Two protons and three neutrons in the 0d5/2 shell with a schematic force: bounds on the lowest I = 11/2, T = 1/2 level

Two protons and three neutrons occupy one j = 5/2 orbit, a finite basis of 12 states. In MeV,
H = n₀ + 3 n₂ + 2 n₃ + 3 n₄ − n₅,
where n_J counts the pairs of angular momentum J = 0, …, 5 (isospin 1 for even J, 0 for odd). Bound E, the lowest of the three levels with total spin I = 11/2 and isospin T = 1/2.

Bounds are rounded outwards (lower ones down, upper ones up), and the certificate's collected terms down. Gaps and percentages come from the printed numbers.

⟨H⟩ depends only on the mean n_J ≥ 0, so minimizing it under any conditions that every state obeys bounds E from below. There are 5·4/2 = 10 pairs, so E ≥ 10·(−1) = −10. Written as a sum over pairs, T² fixes Y = n₀ + n₂ + n₄ at T(T + 1)/2 + 3·5·3/8 = 6. Likewise I² fixes X = 2 n₁ + 6 n₂ + 12 n₃ + 20 n₄ + 30 n₅ at I(I + 1) + 5·3·j(j + 1) = 143/4 + 525/4 = 167. These sum rules give 6.70, at n₀ = 73/20, n₄ = 47/20 and n₅ = 4.

The square of the rank-k multipole operator (k = 2, …, 5) can't be negative. Recoupled into pairs, it is G_k = 5 + 2 Σ R_k(J) n_J ≥ 0, with R_k(J) = −6(−1)^J{5/2 5/2 J; 5/2 5/2 k} (a 6j symbol). The isovector one (k ≥ 1) is G′_k = 15 + 2 (Σ_(J even) − 3 Σ_(J odd)) R_k(J) n_J ≥ 0. The SO(5) quasi-spin Casimir gives n₀ = [(5 − v)(13 − v)/4 + t(t + 1) − 3/4]/6 at seniority v and reduced isospin t. State counting allows (v, t) = (3, 1/2) and (5, 1/2), with n₀ = 5/6 and 0, so n₀ ≤ 5/6.

Of these 10 inequalities the minimum violates four. Each step imposes the violated one that raises the bound most. Bounds come from the unrounded minima.
1. Imposing n₀ ≤ 5/6 gives E ≥ 12.33, at n₀ = 5/6, n₂ = 169/42, n₄ = 8/7 and n₅ = 4. In its place, G′₁ (which was −8.8) would give 9.30, G₅ (which was −2.4) would give 8.88 and G₃ (which was −3.5) would give 8.64.
2. G′₁ = 15 − (70 n₀ − 186 n₁ + 46 n₂ − 66 n₃ − 10 n₄ + 150 n₅)/35 is −8.77 there. Imposing G′₁ ≥ 0 gives E ≥ 13.01, at n₀ = 5/6, n₁ ≈ 0.685, n₂ ≈ 2.65, n₄ ≈ 2.51 and n₅ ≈ 3.31.
Now all 10 hold. For a certificate, subtract the conditions with rounded multipliers, collect terms, and give all 10 pairs the lowest coefficient:
H ≥ H − 2 (5/6 − n₀) − 0.07812 G′₁ − 3.554 (Y − 6) + 0.008929 (X − 167)
≥ 16.9943 − 0.3978 n₀ − 0.3973 n₁ − 0.3978 n₂ + 1.9598 n₃ − 0.3978 n₄ − 0.3974 n₅
≥ 16.9943 − 10·0.3978 ≥ 13.01.
Leaving out one group at a time, the linear program falls to 10.99 without seniority and to 12.33 without the G′_k, and can spare the even-rank G_k or the odd-rank G_k.

Trial states in this sector bound E from above. One of greatest G₂, with n_J ≈ 0.61, 0.73, 1.89, 0.77, 3.50, 2.50, gives E ≤ 15.82. The best I = 11/2, T = 1/2 vector in 9 determinants (10 ms), with n_J ≈ 0.63, 0.76, 1.81, 0.77, 3.56, 2.48, gives E ≤ 15.80. The best vector's excess of 2.79 MeV over 13.01 comes from the certificate's terms (multiplier times value in the unrounded state), led by 2.3576·0.768 for n₃ (65%), 0.07812·7.23 for G′₁ (20%) and 2·0.199 for (5/6 − n₀) (14%). The other 1% is rounding.

For O of the form a†a†a† (T1) or a†a†a (T2), the three-body terms of O†O + OO† ≥ 0 cancel, which leaves 25 matrix conditions on the n_J, of size ≤ 6. Step 2 violates six, above all T2 at rank 3/2 and isospin 3/2. That one implies 24 n₀ + 103 n₁ + 18 n₂ + 130 n₃ + 58 n₄ − 121 n₅ ≥ 0, where step 2 has −117, and this cut alone gives 13.40. With all 25, a minimum (uncertified) has n_J ≈ 0.83, 0.84, 1.97, 0.29, 3.20, 2.87.
conditions | E ≥ | gap | time
sum rules | 6.70 | 228% | <1 ms
linear program | 13.01 | 70% | <1 ms
+ T1 | 13.03 | 69% | 10 ms
+ T2 | 14.03 | 44% | 30 ms
Gaps to the upper bound are shares of the 4 MeV spread of the pair energies. So 14.03 ≤ E ≤ 15.80 MeV, with the lower bound from the T2 row, whose own certificate isn't printed.

Nearby spins have these numbers of levels, two lower bounds and upper bound.
I | levels | linear program | + T1, T2 | E ≤
3/2 | 3 | 12.30 | 12.80 | 13.96
5/2 | 4 | 10.92 | 11.95 | 13.27
7/2 | 4 | 13.19 | 14.01 | 16.25
9/2 | 4 | 12.11 | 13.04 | 14.46
11/2 | 3 | 13.01 | 14.03 | 15.80
13/2 | 2 | 12.90 | 14.25 | 15.12
15/2 | 1 | 14.43 | 16.05 | 17.47
17/2 | 1 | 14.28 | 16.14 | 16.42
The lowest T = 1/2 level lies at or below 13.27. Run on all 9 possible spins, listed or not, the linear program leaves 3/2 ≤ I ≤ 13/2 for it, the least bound among the rest being 13.33 at I = 1/2. Adding T1 and T2 leaves I = 3/2, 5/2 or 9/2, the least bound among the rest being 13.33 at I = 1/2, where only the linear program was run.